Temple and Schur bounds for Cr₃Gd as a centred triangle

Sites 1, 2, 4 are Cr³⁺ (s = 3/2); site 3 is Gd³⁺ (s = 7/2). H = Σ J Sᵢ·Sⱼ over 6 bonds (model values, cm⁻¹):
J = 16 on 2–4
J = 4 on 1–4
J = 3 on 1–2
J = 2 on 2–3, 3–4
J = 1 on 1–3
Bound E(S), the lowest energy of total spin S, and find the ground state's spin.

Bounds are rounded outwards (lower ones down, upper ones up), and the squared elements w and the terms of Schur's sum are rounded up. Errors and differences come from the printed numbers.

With S(…) summing spins, H is H₀ = S₁·S₃ + 16 S₂·S₄ + 2 S(1,3)·S(2,4) plus V = S₁·S₂ + 2 S₁·S₄. If S(1,3) and S(2,4) have spins a and b, H₀ has Kambe's levels ε = −0.5 a(a+1) + 7 b(b+1) + S(S+1) − 69.75. Piece by piece,
  S₁·S(2,4) ≥ −(3/2)×(3 + 1) = −6
  S₁·S₄ ≥ −(3/2)×(3/2 + 1) = −3.75
Pairs in several pieces get their full J: 2×1 = 2 on 1–4. So V ≥ −6 − 3.75 = −9.75.

By Weyl, a sector's nth level is at least its nth ε − 9.75; ρ is this bound for n = 2. Its first Kambe state has ⟨H⟩ = η ≥ E, where each bond of V adds J × projection factors × the dot product of the groups it joins. V's squared elements w to other states follow from 6j symbols, and only nonzero ones are listed. Temple gives E ≥ η − Σw/(ρ − η) if η < ρ. The Schur complement gives E ≥ L if L < ρ and Σ w/(ε − 9.75 − L) ≤ η − L.

S = 2, 10 multiplets: (a, b) = (2, 0) at ε = −66.75, (3, 1) at −55.75, (2, 1) at −52.75, (4, 2) at −31.75, …
  η = −66.75 + 0 + 0 = −66.75, and ρ = −65.5.
  To (3, 1) at −55.75: w = (1 − 2)²×45/16 = 2.8125
  To (2, 1) at −52.75: w = (1 − 2)²×15/8 = 1.875
  Temple: E ≥ −66.75 − 4.6875/1.25 ≥ −70.500.
  Schur: L = −68.146 works, as 2.8125/2.646 + 1.875/5.646 ≤ 1.063 + 0.3321 = 1.3951 ≤ 1.396.

S = 3, 12 multiplets: (a, b) = (3, 0) at ε = −63.75, (4, 1) at −53.75, (3, 1) at −49.75, (2, 1) at −46.75, …
  η = −63.75 + 0 + 0 = −63.75, and ρ = −63.5.
  To (4, 1) at −53.75: w = (1 − 2)²×75/28 < 2.679
  To (2, 1) at −46.75: w = (1 − 2)²×225/112 < 2.009
  Temple: E ≥ −63.75 − 4.688/0.25 ≥ −82.502, worse than Weyl's −73.5.
  Schur: L = −65.392 works, as 2.679/1.892 + 2.009/8.892 ≤ 1.416 + 0.226 = 1.642 ≤ 1.642.

S = 4, 12 multiplets: (a, b) = (4, 0) at ε = −59.75, (5, 1) at −50.75, (4, 1) at −45.75, (3, 1) at −41.75, …
  η = −59.75 + 0 + 0 = −59.75, and ρ = −60.5.
  To (5, 1) at −50.75: w = (1 − 2)²×77/48 < 1.60417
  To (4, 1) at −45.75: w = (1 − 2)²×1 = 1
  To (3, 1) at −41.75: w = (1 − 2)²×25/12 < 2.08334
  Temple fails, as η ≥ ρ.
  Schur: L = −61.591 works, as 1.60417/1.091 + 1/6.091 + 2.08334/10.091 ≤ 1.470367 + 0.164177 + 0.206456 = 1.841 ≤ 1.841.

S = 5, 10 multiplets: (a, b) = (5, 0) at ε = −54.75, (5, 1) at −40.75, (4, 1) at −35.75, (5, 2) at −12.75, …
  η = −54.75 + 0 + 0 = −54.75, and ρ = −50.5.
  To (5, 1) at −40.75: w = (1 − 2)²×27/8 = 3.375
  To (4, 1) at −35.75: w = (1 − 2)²×21/16 = 1.3125
  Temple: E ≥ −54.75 − 4.6875/4.25 ≥ −55.853.
  Schur: L = −55.55 works, as 3.375/5.05 + 1.3125/10.05 ≤ 0.6684 + 0.1306 = 0.799 ≤ 0.8.

Diagonalization certifies −67.17949 ≤ E(2) ≤ −67.17948. Errors from that upper end, relative to η − E ≈ −66.75 + 67.17948 = 0.42948, with Schur and Ritz keeping the lowest Kambe states exactly:
  Weyl: ≥ −76.5 (2170%)
  Temple: ≥ −70.500 (773%)
  1 state: ≥ −68.146 (225%), ≤ −66.75 (100%)
  2 states: ≥ −67.551 (87%), ≤ −66.999 (42%)
  3 states: ≥ −67.18007 (0.14%), ≤ −67.1766 (0.67%)
  5 states: ≥ −67.17953 (0.012%), ≤ −67.17939 (0.021%)
Second-order perturbation theory, −66.75 − 2.8125/11 − 1.875/14 ≈ −67.140, is too high by 9.2% of η − E.

For other spins Weyl gives E(1) ≥ −66.5 from (2, 1), E(0) ≥ −40.5 from (2, 2), E(6) ≥ −38.5 from (5, 1), and no less for the rest. So S = 2 is lowest, by between −66.5 + 67.17948 = 0.67948 and −63.75 + 67.17949 = 3.42949 cm⁻¹.